⁹⁹Zr in the d5/2–s1/2–d3/2–g7/2 shell model with pairing and quadrupole forces, spin 5/2

⁹⁹Zr is modelled as nine neutrons outside an inert ⁹⁰Zr core, in the finite basis of the orbits 1d5/2, 2s1/2, 1d3/2 and 0g7/2 at ε = 0, 1.2, 2 and 2.2 MeV. They interact only through pairing of time-reversed states, with G = 0.2 MeV (so that a J = 0 pair in one orbit gains (j + ½)G), and the force −0.02 MeV·(r₁r₂/b²)² P₂(cos θ₁₂) between distinct nucleons, for oscillator orbitals of length b. Bound E, the lowest of the 1,965 levels with spin I = 5/2.

Bounds are rounded outwards (lower ones down, upper ones up). Gaps come from the printed numbers, and each set of other percentages is rounded to sum to 100%, counting any unlisted rest.

Some diagonal elements of the interaction V, in MeV:
s1/2–s1/2, J = 0: −0.20
s1/2–d3/2, J = 1, 2: 0.11, 0.02
s1/2–g7/2, J = 3, 4: 0, 0
d3/2–d3/2, J = 0, 2: −0.52, 0.07
d3/2–g7/2, J = 2…5: −0.09, 0.04, 0.04, 0.05
g7/2–g7/2, J = 0, 2, 4, 6: −0.94, −0.07, 0.05, 0.05
Between J = 0 pairs in d5/2, s1/2, d3/2, g7/2, V ≈ [−0.74, −0.54, −0.53, −0.70; −0.54, −0.20, −0.44, −0.40; −0.53, −0.44, −0.52, −0.70; −0.70, −0.40, −0.70, −0.94].

Average over all determinants of (d5/2)⁶ (s1/2)² (d3/2)¹. Pair counts times means of the unrounded V are 15·(−0.0123) for d5/2–d5/2, 12·0.0560 for d5/2–s1/2, 6·0.0086 for d5/2–d3/2, 1·(−0.2000) for s1/2–s1/2 and 2·0.0560 for s1/2–d3/2. With Σε = 4.4, this centroid, taken without regard to spin, is 4.85.

H is the sum over 36 pairs of V + (ε₁ + ε₂)/8, whose lowest eigenvalues are at least −2.022 (J = 0), −0.118 (J = 2), 0.020 (J = 4) and 0.054 (J = 0). So E ≥ 36·(−2.022) ≥ −72.80. By Sasaki's bound one pair state holds at most (9 − 1)/2 = 4 pairs, so filling the multiplets gives E ≥ 4·(−2.022) + 20·(−0.118) + 12·0.020 ≥ −10.21.

Minimizing ⟨H⟩ over two-body density matrices that obey necessary conditions gives a lower bound. Coupled to good angular momentum, the matrix has 94 entries, with ⟨I²⟩ = 35/4 (which fixes the spin only on average). D, Q and G require ⟨O†O⟩ ≥ 0 for O = aa, a†a† and a†a, and T1 and T2 require ⟨O†O + OO†⟩ ≥ 0 for a†a†a† and a†a†a, in blocks labelled by the rank of O. Where a row's optimum clearly violates a block not yet imposed, one is named.
conditions | blocks, largest size | E ≥ | gap | violated eigenvalue | time
D | 7, 8 | −40.54 | 1926% | G(1): −5.4 | 40 ms
DQ | 14, 8 | −38.82 | 1853% | G(1): −3.5 | 60 ms
DG | 15, 13 | 2.45 | 89% | Q(0): −0.28 | 80 ms
DQG | 22, 13 | 2.60 | 83% | T2(5/2): −0.054 | 0.1 s
+T1 | 31, 28 | 2.62 | 82% | T2(3/2): −0.042 | 0.2 s
+T2 | 41, 89 | 2.90 | 70% | – | 2 s
From above, diagonalization (13,392 states, 3 s) gives 4.54. So 2.90 ≤ E ≤ 4.54 MeV, with the lower bound from the +T2 row, whose own certificate isn't printed. Gaps to that upper bound are shares of 2.34 MeV, the depth of V's lowest eigenvalue.

In the trial state, the DQG certificate's squares make up its gap of 1.94 MeV (G 86%, D 8%, Q 6%). Of its 8 G blocks, these matter most. Listed, from unrounded values, are the lowest eigenvalue at the DQ optimum, the MeV lost if the block is dropped, its squares' value in the trial state, and the main transitions in its leading square.
block | eigenvalue | loss | value | transitions
(3) | −3.50 | 0.89 | 0.57 | 23% g7/2→g7/2, 22% d5/2→d5/2, 19% g7/2→d3/2
(1) | −3.50 | 0.88 | 0.40 | 64% d5/2→d5/2, 10% g7/2→d5/2, 9% d3/2→d3/2
(2) | −3.50 | 0.25 | 0.41 | 33% s1/2→d5/2, 19% g7/2→d5/2, 14% d3/2→g7/2
(4) | −2.13 | 0.13 | 0.22 | 52% d3/2→d5/2, 20% g7/2→s1/2, 20% g7/2→d5/2

The orbits' occupations (uncertified), and the number of pairs in the fullest J = 0 state:
optimum | d5/2 | s1/2 | d3/2 | g7/2 | pairs
DQ | 3.00 | 1.00 | 2.00 | 3.00 | 22.17
DQG | 5.23 | 0.96 | 1.07 | 1.74 | 2.05
+T1 | 5.28 | 0.98 | 1.05 | 1.69 | 2.05
+T2 | 5.44 | 1.03 | 0.97 | 1.56 | 1.85
diagonalization | 4.77 | 1.28 | 1.14 | 1.81 | 1.74

The lowest level of each of these spins, with the same H, has these two lower bounds and upper bound:
I | DQG | +T2 | E ≤
1/2 | 2.46 | 2.67 | 3.72
3/2 | 2.51 | 2.75 | 3.89
5/2 | 2.60 | 2.90 | 4.54
7/2 | 2.74 | 3.13 | 3.86
9/2 | 2.92 | 3.43 | 5.32
11/2 | 3.16 | 3.82 | 5.41
13/2 | 3.44 | 4.30 | 5.55
These figures can't order I = 3/2, 5/2, 7/2 or 9/2 against I = 1/2. Above the I = 1/2 level, I = 11/2 lies at 0.10 to 2.74 and I = 13/2 lies at 0.58 to 2.88 MeV. A mixture of the I = 1/2 and 7/2 trial states has the same ⟨I²⟩ as I = 5/2 and an energy of at most 3.80, so no further positivity condition could lift that spin's bound above that energy.